Heat-bath dynamics of the Lifson–Roig helix–coil model

Each residue of an infinite chain is coil (c) or helical (h). A configuration's weight has a factor 2/3 for each h between two h's and 1/3 for each h that is next to a c. At rate 1 each site is redrawn given all the others. Bound the generator's gap Δ in equilibrium.

All bounds are rounded outwards (lower ones down, upper ones up). The percentage width comes from the printed bounds, as does the percentage after “at least”, which is rounded down.

Minus the generator is H = Σhᵢ, with projectors hᵢ = 1 − (conditional average over site i). In each context, with a dot for that site, the odds of c:h are
3:1 in cc·cc cc·ch cc·hc ch·cc ch·ch hc·cc hc·ch hc·hc
3:2 in cc·hh ch·hc hc·hh hh·cc hh·ch
3:4 in ch·hh hh·hc
3:8 in hh·hh

Path coupling gives Δ ≥ κ if a one-site difference between two copies always heals faster, by κ, than it spreads. It spreads to a neighbour at the difference of that neighbour's two flip rates. The worst contexts, one for each net rate:
context | healing rate | spreading rates at offsets −2,−1,1,2 | net
cchh·hhhh | 1 | 3/20, 9/28, 18/55, 12/77 | 1/22
hhhh·hhhh | 1 | 12/77, 18/55, 18/55, 12/77 | 13/385
cchh·hhhc | 1 | 3/20, 9/28, 18/55, 6/35 | 23/770
chhh·hhhh | 1 | 6/35, 18/55, 18/55, 12/77 | 1/55
chhh·hhhc | 1 | 6/35, 18/55, 18/55, 6/35 | 1/385
So Δ ≥ 1/385.

On 2 free sites (in parentheses) between fixed ones, the slowest blocks of H are
cc(cc,ch,hc,hh)hc (and 3 more with this spectrum): [[10,−5,−5,0], [−15,23,0,−8], [−15,0,23,−8], [0,−12,−12,24]]/20, eigenvalues 0, 17/20, 23/20, 2
cc(cc,ch,hc,hh)hh (and 3 more with this spectrum): [[91,−56,−35,0], [−84,140,0,−56], [−105,0,185,−80], [0,−84,−60,144]]/140, characteristic polynomial x(x − 2)(350x² − 700x + 341), eigenvalues 0, (70 − 3√14)/70, (70 + 3√14)/70, 2
ch(cc,ch,hc,hh)hc: [[14,−7,−7,0], [−21,37,0,−16], [−21,0,37,−16], [0,−12,−12,24]]/28, eigenvalues 0, 19/28, 37/28, 2
ch(cc,ch,hc,hh)hh (and 1 more with this spectrum): [[1001,−616,−385,0], [−924,1804,0,−880], [−1155,0,2275,−1120], [0,−660,−420,1080]]/1540, characteristic polynomial x(x − 2)(770x² − 1540x + 689), eigenvalues 0, 0.676, 1.32, 2
hh(cc,ch,hc,hh)hh: [[44,−22,−22,0], [−33,73,0,−40], [−33,0,73,−40], [0,−15,−15,30]]/55, eigenvalues 0, 37/55, 73/55, 2

On 3 free sites, the slowest blocks of H are
ch(ccc,cch,chc,chh,hcc,hch,hhc,hhh)hh (and 1 more with this spectrum): [[1386,−616,−385,0,−385,0,0,0], [−924,1925,0,−616,0,−385,0,0], [−1155,0,2651,−880,0,0,−616,0], [0,−924,−660,2464,0,0,0,−880], [−1155,0,0,0,2387,−616,−616,0], [0,−1155,0,0,−924,3199,0,−1120], [0,0,−924,0,−924,0,2968,−1120], [0,0,0,−660,0,−420,−420,1500]]/1540, eigenvalues 0, 0.620, 1.06, 1.28, 1.61, …
hh(ccc,cch,chc,chh,hcc,hch,hhc,hhh)hh: [[1617,−616,−385,0,−616,0,0,0], [−924,2156,0,−616,0,−616,0,0], [−1155,0,2915,−880,0,0,−880,0], [0,−924,−660,2704,0,0,0,−1120], [−924,0,0,0,2156,−616,−616,0], [0,−924,0,0,−924,2968,0,−1120], [0,0,−660,0,−924,0,2704,−1120], [0,0,0,−420,0,−420,−420,1260]]/1540, eigenvalues 0, 0.600, 1.06, 1.30, 1.63, …

A short certificate, checked exactly, is M = 0.5{h₁,h₂} + 0.5{h₂,h₃} + {h₁,h₃} + ΣᵢΣ_P aᵢ(P) Pᵢ ≥ 0, where h = ΣP, with one projector P for each context:
context | a₁, a₂, a₃ | 1 − Σa
cc·cc | 0.3, −0.1, 0.26 | 0.54
cc·ch | −0.1, 0.2, 0.36 | 0.54
cc·hc | −0.1, 0.4, 0.16 | 0.54
cc·hh | 0.15, 0.15, 0.16 | 0.54
ch·cc | 0.2, 0.35, −0.09 | 0.54
ch·ch | 0, 0.6, −0.14 | 0.54
ch·hc | 0.4, −0.4, 0.46 | 0.54
ch·hh | 0.1, −0.2, 0.56 | 0.54
hc·cc | 0.35, 0.2, −0.09 | 0.54
hc·ch | −0.15, 0.8, −0.19 | 0.54
hc·hc | −0.15, 0.6, 0.01 | 0.54
hc·hh | 0.2, 0.25, 0.01 | 0.54
hh·cc | 0.15, 0.2, 0.11 | 0.54
hh·ch | 0.05, 0.25, 0.16 | 0.54
hh·hc | 0.6, −0.21, 0.07 | 0.54
hh·hh | 0.2, 0.1, 0.16 | 0.54
The anticommutators have total weight 1 at each distance up to 2, as in H², and farther terms commute and have products ≥ 0. So the translates of M add up to at most H² − 0.54H, and Δ ≥ 0.54.

The transfer matrix on cc, ch, hc, hh is [[3,3,0,0], [0,0,1,1], [3,3,0,0], [0,0,1,2]]/3. From x(9x³ − 15x² + 3x + 1) = 0 its top eigenvalue is 1.362, with left vector (1, 1, 0.3620, 0.4794) and right (1, 0.3620, 1, 0.4794). Unrounded, these give P(ccc) = 0.376, P(cch) = 0.136, P(chc) = 0.125, P(chh) = 0.060, P(hcc) = 0.136, P(hch) = 0.049, P(hhc) = 0.060, P(hhh) = 0.058.

Upper bounds. A test function Σₓe^(ikx)uₓ gives Δ ≤ f/S, its Dirichlet form over its variance, per site. Below, [w] is 1 where the string w occurs and 0 elsewhere. For u = [c] at k = 0, f sums probability × rate × |change|² over one direction of each move that contributes: c(h→c)c 0.1253 × 3/4 × 1; c(h→c)hc 0.03065 × 3/4 × 1; c(h→c)hh 0.02939 × 3/5 × 1; ch(h→c)c 0.03065 × 3/4 × 1; ch(h→c)hc 0.01500 × 3/5 × 1; ch(h→c)hh 0.01438 × 3/7 × 1; hh(h→c)c 0.02939 × 3/5 × 1; hh(h→c)hc 0.01438 × 3/7 × 1; hh(h→c)hh 0.01379 × 3/11 × 1. S is the Fourier sum of the covariances at all distances, and both come from unrounded values. The best few distinct bounds from each length of string, with k the best multiple of π/2 or π/3 for each u:
u | mean | covariance at distance 0, 1, … | k | S | f | Δ ≤
[c] | 0.697 | 0.211, 0.0259, 0.0151 | 0 | 0.3071 | 0.2003 | 0.653
[cc] | 0.512 | 0.250, 0.114, 0.0139 | 0 | 0.529 | 0.457 | 0.864
[hh] | 0.118 | 0.104, 0.0437, 0.0143 | 0 | 0.2357 | 0.1816 | 0.771
[ccc] | 0.376 | 0.235, 0.135, 0.0614 | 0 | 0.655 | 0.669 | 1.03
[hhh] | 0.0576 | 0.0542, 0.0249, 0.0105 | 0 | 0.135567 | 0.127434 | 0.941
[hhhh] | 0.0282 | 0.0274, 0.0130, 0.00596, 0.00251 | 0 | 0.0729 | 0.0829 | 1.14
Optimizing u on 3, 4, 5, 7, 9 sites (4, 8, 16, 64, 256 parameters, 0.4 s) gives Δ ≤ 0.6199, 0.6179, 0.6175, 0.6174, 0.6174 at k = 0.

Lower bounds. Let εₘ be the least nonzero level of m consecutive terms with the worst fixed boundary. Terms more than 2 apart commute, so their products are ≥ 0, and ‖h‖ ≤ 1. Squaring the block and adding its translates, as Knabe did, then gives Δ ≥ (mεₘ − 2²)/(m − 2). Gosset and Mozgunov's weights j(m + 1 − j) on the terms give (225/196)(ε₈ − 8/15) at m = 8. More flexibly, a semidefinite program makes Σᵢⱼhᵢhⱼ/(m − |i − j|) − γΣhᵢ/m + Y⊗1 − 1⊗Y ≥ 0 on the block, where Y acts on the excited states of m − 1 terms, within each class of strings that they connect. Over all translates Y cancels and only distant products are missing, so H² ≥ γH and Δ ≥ γ.
m | largest matrix | εₘ ≥ | that boundary | Knabe | Gosset–Mozgunov | unknowns in Y | γ | seconds
3 | 8 | 0.5998 | hh…hh | none | none | 96 | 0.554 | 0.05
4 | 16 | 0.5815 | hh…hh | none | none | 448 | 0.602 | 0.1
5 | 32 | 0.5805 | hh…hh | none | none | 1920 | 0.6136 | 2
6 | 64 | 0.5843 | hh…hh | none | none | – | not run | 0.02
7 | 128 | 0.5888 | hh…hh | 0.0243 | none | – | not run | 0.1
8 | 256 | 0.5927 | hh…hh | 0.1236 | 0.0681 | – | not run | 0.4

What mattered at m = 5. Each version of that inequality is limited by a worst block state (uncertified), whose products at distance 0, 1, … add up to about the best γ, in units of its energy. With Y = 0 it has 13, 23, 28, 23, 13% of its energy on successive terms, whereas Y forces equal shares.
version | % of its energy in the leading contexts | products by distance | γ
Y = 0 | hh·hh: 21.1, hc·hh: 10.4, hh·ch: 10.4, cc·hh: 10.2, the rest: 47.9 | 1.000, −0.409, −0.153, 0.002, 0.0002 | 0.440
no products beyond distance 2 | hh·hh: 15.1, ch·hh: 8.3, hh·hc: 8.3, cc·hh: 8.2, the rest: 60.1 | 1.000, −0.303, −0.131 | 0.565
full | cc·cc: 9, cc·hh: 8, hh·cc: 8, hh·hh: 8, the rest: 67 | 1.000, −0.255, −0.137, 0.004, 0.002 | 0.6136

So 0.6136 ≤ Δ ≤ 0.6174, a width of 0.62% of the upper bound. The level ε₈ ≤ 0.5928, with 7, 13, 15, 15, 15, 15, 13, 7% of its energy on successive terms, lies at least 3.3% below Δ: the ends put it inside the bulk gap.